Is the CCSD density matrix that of any state? Trans-hex-3-ene-1,5-diyne (C₆H₄) with its C2–C3–C4–C5 dihedral at 90°, (6e, 6o)

The model geometry is planar C2h, with these bond lengths in Å: C1–C2, C5–C6 1.20; C2–C3, C4–C5 1.40; C3–C4 1.34; C1–H1, C6–H4 1.05; C3–H2, C4–H3 1.08. Angles: C2–C1–H1 180°, C1–C2–C3 180°, C4–C5–C6 180°, C5–C6–H4 180°, C2–C3–C4 123°, H2–C3–C4 121°. Dihedral: C2–C3–C4–C5 180°. From there the two halves turn rigidly about C3–C4, until the dihedral C2–C3–C4–C5 is 90°. H is the Coulomb Hamiltonian of 6 electrons in the 6 natural orbitals of a ¹A CASSCF/6-31G solution, with 17 inner orbitals (9 a, 8 b) kept full. This finite model is defined by its integrals in double precision, and its lower bounds say nothing about the continuum.

Orbitals (C2 labels; main atomic weights):
1 (a): π(C–C); C2/C5 2p 51%, C1/C6 2p 37%
2 (b): π(C–C); C2/C5 2p 50%, C1/C6 2p 38%
3 (a), 4 (b): nonbonding; C3/C4 2p 70%, C1/C6 2p 24%
5 (a): π*(C–C); C2/C5 2p 49%, C1/C6 2p 39%
6 (b): π*(C–C); C2/C5 2p 50%, C1/C6 2p 38%

The determinant Φ with occupations |222000⟩ lies at −229.1298 hartree. E is H's lowest singlet eigenvalue, in millihartree (mEh) from there, and −E will be called the correlation energy. Which positivity conditions do the CCSD moments break, and does that take the CCSD energy below E?

Energy bounds are rounded outwards (lower ones down, upper ones up), and the Hartree–Fock, MP2, CCSD and CCSD(T) energies towards E. The bounds' gaps, and the percentages that follow, come from the printed numbers.

⟨H⟩ is linear in the one- and two-electron density matrices (the moments), so its minimum under conditions that every state obeys is a lower bound, here certified in interval arithmetic. The minimizing moments are called the optimum. With annihilators a, occupations n = a†a and their total N, ⟨B†B⟩ ≥ 0 for any linear combination B of monomials aa (D), a†a† (Q) or a†a (G). For aaa (T1) or a†aa (T2), the three-electron terms cancel in ⟨B†B + BB†⟩ ≥ 0. The moments are spin-invariant, and obey the sum rules ⟨X(N − 6)⟩ = ⟨XS_z⟩ = 0 for X = 1 or a†a.

Full CI (92 ¹A functions) gives a state Ψ with the leading weights |222000⟩ 0.452, |220200⟩ 0.451, |211110⟩ 0.029, |121101⟩ 0.028, |112011⟩ 0.0080, |110211⟩ 0.0080. Ψ proves E ≤ −153.660 and is numerically exact, so a lower bound's gap to that is its own slack. MP2, CCSD (iterated from the CISD amplitudes) and CCSD(T) are floating-point values for the same H, on the restricted Hartree–Fock solution that Φ relaxes to. Its HOMO–LUMO gap is 0.24 hartree. In mEh from Φ, it lies at −0.835, MP2 at −49.077, CCSD at −156.307 and CCSD(T) at −158.829.

The CCSD moments are symmetrized matrix elements between its left (Λ) and right states. They obey the sum rules and give its energy, but since the two states differ, squares need not be positive. Like the optima, they are uncertified. In this selection, n with no arrow counts both spins, and S is an orbital's spin.
rounded mean of | Ψ | CCSD | DQG+T1+T2 | DQG
n₁ | 1.933 | 1.921 | 1.933 | 1.928
n₂ | 1.931 | 1.919 | 1.931 | 1.926
n₃ | 1.002 | 0.945 | 1.001 | 1.003
n₄ | 0.999 | 1.056 | 1.000 | 1.001
n₅ | 0.068 | 0.081 | 0.068 | 0.072
n₆ | 0.067 | 0.079 | 0.067 | 0.070
a†₄↑a†₄↓a₃↓a₃↑ | −0.468 | −0.461 | −0.468 | −0.455
a†₅↑a†₅↓a₂↓a₂↑ | −0.073 | −0.091 | −0.073 | −0.077
a†₆↑a†₆↓a₁↓a₁↑ | −0.072 | −0.088 | −0.072 | −0.078
S₃·S₅ | −0.016 | −0.021 | −0.016 | −0.014
S₂·S₄ | −0.016 | −0.021 | −0.016 | −0.015

An eigenvalue is the least value of a condition's mean square over B with coefficients of norm 1. For the CCSD moments:
condition | eigenvalue | its operator B
D | −0.0077 | 0.51 a₃↓a₃↑ + 0.47 a₄↓a₄↑ − 0.45 a₆↓a₄↑ + 0.45 a₆↑a₄↓ − 0.22 a₅↓a₅↑ + …
Q | −0.0078 | 0.49 a†₄↑a†₄↓ + 0.48 a†₁↑a†₃↓ − 0.48 a†₁↓a†₃↑ + 0.44 a†₃↑a†₃↓ − 0.21 a†₂↑a†₂↓ + …
G | −0.0074 | 0.47 a†₂↑a₅↑ − 0.47 a†₂↓a₅↓ − 0.45 a†₁↑a₆↑ + 0.45 a†₁↓a₆↓ − 0.24 a†₃↑a₄↑ + …
T1 | −0.0088 | 0.70 a₃↓a₃↑a₂↑ + 0.65 a₄↓a₄↑a₂↑ + 0.17 a₆↑a₄↓a₂↑ − 0.15 a₆↓a₄↑a₂↑ + …
T2 | −0.025 | 0.58 a†₃↓a₄↓a₄↑ − 0.42 n₄↑a₃↑ − 0.42 n₄↓a₃↑ + 0.32 n₃↓a₃↑ − 0.19 n₅↓a₃↑ + …

CCSD violates D, for example on orbitals 3, 4 [nonbonding]. Take B₁ = a₄↓a₄↑ and B₂ = a₃↓a₃↑.
rounded mean of | Ψ | CCSD
B₁†B₁ = n₄↑n₄↓ | 0.469 | 0.484
B₂†B₂ = n₃↑n₃↓ | 0.470 | 0.429
B₁†B₂ = a†₄↑a†₄↓a₃↓a₃↑ | −0.468 | −0.461
In the last column the cross term's size exceeds the Cauchy–Schwarz limit √(0.484×0.429) = 0.456. For B = B₁ + B₂, ⟨B†B⟩ = 0.484 + 0.429 − 2×0.461 = −0.009, against 0.003 in Ψ.

CCSD violates Q, for example on orbitals 3, 4 [nonbonding]. Take B₁ = a†₃↑a†₃↓ and B₂ = a†₄↑a†₄↓.
rounded mean of | Ψ | CCSD
B₁†B₁ = (1−n₃↑)(1−n₃↓) = 1 − n₃↑ − n₃↓ + n₃↑n₃↓ | 0.468 | 0.484
B₂†B₂ = (1−n₄↑)(1−n₄↓) = 1 − n₄↑ − n₄↓ + n₄↑n₄↓ | 0.470 | 0.429
B₁†B₂ = a₃↓a₃↑a†₄↑a†₄↓ = a†₄↑a†₄↓a₃↓a₃↑ | −0.468 | −0.461
In the last column the cross term's size exceeds the Cauchy–Schwarz limit √(0.484×0.429) = 0.456. For B = B₁ + B₂, ⟨B†B⟩ = 0.484 + 0.429 − 2×0.461 = −0.009, against 0.002 in Ψ.

CCSD violates G, for example on orbitals 1 [π(C–C)], 3, 4 [nonbonding] and 6 [π*(C–C)]. Take B₁ = a†₄↑a₁↑, B₂ = a†₄↓a₁↓ and B₃ = a†₃↑a₆↑.
rounded mean of | Ψ | CCSD
B₁†B₁ = n₁↑(1−n₄↑) = n₁↑ − n₁↑n₄↑ | 0.4886 | 0.4503
B₂†B₂ = n₁↓(1−n₄↓) = n₁↓ − n₁↓n₄↓ | 0.4886 | 0.4503
B₃†B₃ = (1−n₃↑)n₆↑ = n₆↑ − n₃↑n₆↑ | 0.0215 | 0.0175
B₁†B₂ = a†₁↑a₄↑a†₄↓a₁↓ = −a†₁↑a†₄↓a₄↑a₁↓ | 0.0093 | 0.0135
B₁†B₃ = a†₁↑a₄↑a†₃↑a₆↑ = a†₁↑a†₃↑a₆↑a₄↑ | 0.0359 | 0.0423
B₂†B₃ = a†₁↓a₄↓a†₃↑a₆↑ = a†₁↓a†₃↑a₆↑a₄↓ | 0.0756 | 0.0885
For B = B₁ + 2B₂ − 9B₃, the last column gives ⟨B†B⟩ = 0.4503 + 4×0.4503 + 81×0.0175 + 4×0.0135 − 18×0.0423 − 36×0.0885 = −0.2244, against 0.8539 in Ψ.

CCSD violates T1, for example on orbitals 3, 4 [nonbonding] and 5 [π*(C–C)]. Take B₁ = a₅↑a₃↓a₃↑ and B₂ = a₅↑a₄↓a₄↑ (braces are anticommutators).
rounded mean of | Ψ | CCSD
{B₁†, B₁} = n₃↑n₃↓n₅↑ + (1−n₃↑)(1−n₃↓)(1−n₅↑) = 1 − n₃↑ − n₃↓ − n₅↑ + n₃↑n₃↓ + n₃↑n₅↑ + n₃↓n₅↑ | 0.468 | 0.502
{B₂†, B₂} = n₄↑n₄↓n₅↑ + (1−n₄↑)(1−n₄↓)(1−n₅↑) | 0.469 | 0.410
{B₁†, B₂} = [n₅↑ + (1−n₅↑)]a†₃↑a†₃↓a₄↓a₄↑ = a†₃↑a†₃↓a₄↓a₄↑ | −0.468 | −0.461
In the last column the cross term's size exceeds the Cauchy–Schwarz limit √(0.502×0.410) = 0.454. For B = B₁ + B₂, ⟨B†B + BB†⟩ = 0.502 + 0.410 − 2×0.461 = −0.010, against 0.001 in Ψ.

CCSD violates T2, for example on orbitals 2 [π(C–C)] and 3, 4 [nonbonding]. Take B₁ = a†₂↓a₃↓a₃↑ and B₂ = a†₂↓a₄↓a₄↑.
rounded mean of | Ψ | CCSD
{B₁†, B₁} = (1−n₂↓)n₃↑n₃↓ + n₂↓(1−n₃↑)(1−n₃↓) = n₂↓ − n₂↓n₃↑ − n₂↓n₃↓ + n₃↑n₃↓ | 0.469 | 0.503
{B₂†, B₂} = (1−n₂↓)n₄↑n₄↓ + n₂↓(1−n₄↑)(1−n₄↓) | 0.470 | 0.410
{B₁†, B₂} = [(1−n₂↓) + n₂↓]a†₃↑a†₃↓a₄↓a₄↑ = a†₃↑a†₃↓a₄↓a₄↑ | −0.468 | −0.461
In the last column the cross term's size exceeds the Cauchy–Schwarz limit √(0.503×0.410) = 0.454. For B = B₁ + B₂, ⟨B†B + BB†⟩ = 0.503 + 0.410 − 2×0.461 = −0.009, against 0.003 in Ψ.

The lower bounds L are:
conditions | L | gap over −E | seconds
DQ | −494.322 | 222% | 0.04
DQG | −159.070 | 3.5% | 0.1
DQG+T1 | −154.196 | 0.35% | 0.1
DQG+T1+T2 | −153.684 | 0.016% | 0.7
Each comes with an identity ⟨H⟩ − L = a sum of squares, which holds for any moments that obey the sum rules. Split by condition, the certificates found give, in mEh:
certificate | moments | D | Q | G | T1 | T2 | rounding | ⟨H⟩ − L
DQ | Ψ | 168.148 | 172.513 | – | – | – | 0.001 | 340.662
DQ | CCSD | 167.329 | 170.686 | – | – | – | 0.000 | 338.015
DQG | Ψ | 0.555 | 0.352 | 4.502 | – | – | 0.001 | 5.410
DQG | CCSD | −0.389 | −0.344 | 3.495 | – | – | 0.001 | 2.763
DQG+T1 | Ψ | 0.015 | 0.008 | 0.370 | 0.142 | – | 0.001 | 0.536
DQG+T1 | CCSD | −0.854 | −0.390 | −1.496 | 0.628 | – | 0.001 | −2.111
DQG+T1+T2 | Ψ | 0.000 | 0.000 | 0.007 | 0.000 | 0.015 | 0.002 | 0.024
DQG+T1+T2 | CCSD | −0.286 | −0.119 | −0.045 | −0.056 | −2.117 | 0.000 | −2.623

DQG+T1 already shows that CCSD is below E, and DQG+T1+T2 puts it at least 2.623 mEh below (about 1.7% of −E). The most negative term of the DQG+T1 certificate is from G. DQG+T1 already shows that CCSD(T) is below E, and DQG+T1+T2 puts it at least 5.145 mEh below (about 3.3% of −E). MP2 is at least 104.583 mEh above E (about 68% of −E).